Frustrating spins 1/2 and 1 on a sawtooth ring of 4 triangles

Sites 1, 3, 5, 7 have spin s = 1/2; sites 2, 4, 6, 8 have spin s = 1. H = Σ J Sᵢ·Sⱼ over 12 bonds:
J = 1 on 1–2, 1–8, 2–3, 3–4, 4–5, 5–6, 6–7, 7–8
J = x on 1–3, 1–7, 3–5, 5–7
As x rises from 0, bound the first point x* at which the ground state's total spin changes.

Bounds are rounded outwards (lower ones down, upper ones up), and the intercepts and slopes of the states' lines are rounded up. Percentages come from the printed bounds.

Write H = A + xB. For x ≤ 0, Lieb–Mattis applies to the sublattices {1,3,5,7} and {2,4,6,8}, of spins 4×1/2 = 2 and 4×1 = 4, so S = 2. Let E be the lowest energy with S = 2, and F that of the other 6 sectors. Certified diagonalization (<0.1 s) gives, at x = 0:
S | multiplets | energy ≥ | slope ⟨B⟩ ≤
0 | 30 | −4.837 | 0.249
1 | 72 | −5.194 | 0.600
2 | 76 | −5.825 | 0.751
3 | 52 | −4.045 | 0.822
4 | 24 | −1.762 | 0.849
5 | 7 | 0.999 | 1.001
The one sector left out has energy ≥ 3.999.

Split B into solvable pieces, with S(…) summing spins:
  S(1,5)·S(3,7) ≥ −1×(1 + 1) = −2
So B ≥ −2. By Weyl, F ≥ −5.194 − 2x while E's state at x = 0 gives E ≤ −5.824 + 0.751x, so x* ≥ 0.63/2.751 ≥ 0.229.

E and F are concave, so they lie above their chords and below their states' lines ⟨A⟩ + x⟨B⟩. The spin holds while one of E's lines is under F's chords, and has changed once one of F's lines is under E's chords. A coarse scan first finds the spin changed at x = 3, so start there.
x = 3: E ≥ −6.383 with line −0.818 − 1.854x, and F ≥ −6.509 (S = 0) with line −1.074 − 1.811x.
  −5.824 + 0.751x minus F's chord is −0.63 at 0 and 2.938 at 3, so x* ≥ 3×0.63/3.568 ≥ 0.52.
  −1.074 − 1.811x minus E's chord is 4.751 at 0 and −0.124 at 3, so x* ≤ 3×4.751/4.875 ≤ 2.93.
x = 2: E ≥ −5.02 with line −4.035 − 0.491x, and F ≥ −4.924 (S = 0) with line −4.289 − 0.316x.
  −5.824 + 0.751x minus F's chord is −0.63 at 0 and 0.602 at 2, so x* ≥ 2×0.63/1.232 ≥ 1.02.
  −1.074 − 1.811x minus E's chord is 0.324 at 2 and −0.124 at 3, so x* ≤ 2 + 1×0.324/0.448 ≤ 2.73.
x = 1.5: E ≥ −4.983 with line −5.319 + 0.225x, and F ≥ −4.798 (S = 0) with line −4.52 − 0.184x.
  [0, 1.5] is safe: at worst, where two of E's lines meet at 0.505/0.526, −5.102 < −4.941.
  [1.5, 2] is safe: at worst, where two of E's lines meet at 1.284/0.716, −4.915 < −4.872.
  −4.035 − 0.491x minus F's chord is −0.093 at 2 and 1.001 at 3, so x* ≥ 2 + 1×0.093/1.094 ≥ 2.08.
x = 2.5: E ≥ −5.538 with line −1.838 − 1.479x, and F ≥ −5.625 (S = 0) with line −1.33 − 1.717x.
  −4.035 − 0.491x minus F's chord is −0.093 at 2 and 0.3625 at 2.5, so x* ≥ 2 + 0.5×0.093/0.4555 ≥ 2.10.
  −1.33 − 1.717x minus E's chord is 0.256 at 2 and −0.0845 at 2.5, so x* ≤ 2 + 0.5×0.256/0.3405 ≤ 2.38.
x = 2.2: E ≥ −5.1638 with line −3.0617 − 0.9554x, and F ≥ −5.1224 (S = 0) with line −1.5558 − 1.6211x.
  [2, 2.2] is safe: at worst, at 2.2, −5.163 < −5.123.
  −3.0617 − 0.9554x minus F's chord is −0.04118 at 2.2 and 0.1748 at 2.5, so x* ≥ 2.2 + 0.3×0.04118/0.21598 ≥ 2.257.
  −1.5558 − 1.6211x minus E's chord is 0.04158 at 2.2 and −0.07055 at 2.5, so x* ≤ 2.2 + 0.3×0.04158/0.11213 ≤ 2.312.
x = 2.35: E ≥ −5.331 with line −2.3668 − 1.2613x, and F ≥ −5.3698 (S = 0) with line −1.4339 − 1.6748x.
  −3.0617 − 0.9554x minus F's chord is −0.04118 at 2.2 and 0.06291 at 2.35, so x* ≥ 2.2 + 0.15×0.04118/0.10409 ≥ 2.259.
  −1.4339 − 1.6748x minus E's chord is 0.04534 at 2.2 and −0.03868 at 2.35, so x* ≤ 2.2 + 0.15×0.04534/0.08402 ≤ 2.281.
x = 2.27: E ≥ −5.2361 with line −2.7209 − 1.1079x, and F ≥ −5.2369 (S = 0) with line −1.4963 − 1.6478x.
  −2.7209 − 1.1079x minus F's chord is −0.03588 at 2.2 and 0.001067 at 2.27, so x* ≥ 2.2 + 0.07×0.03588/0.036947 ≥ 2.2679.
  −1.4963 − 1.6478x minus E's chord is 0.04234 at 2.2 and −0.000706 at 2.27, so x* ≤ 2.2 + 0.07×0.04234/0.043046 ≤ 2.2689.

So 2.2679 ≤ x* ≤ 2.2689. The width is 0.044% of the lower end, and Weyl's bound reached 10% of that end. To first order in x, S = 0 would cross at (−4.837 + 5.825)/(0.751 − 0.249) ≈ 1.97. Classical spins start to cant near 1.00. Further diagonalization finds a ground state with S = 0 at x = 2.28, 3, 5 and 10.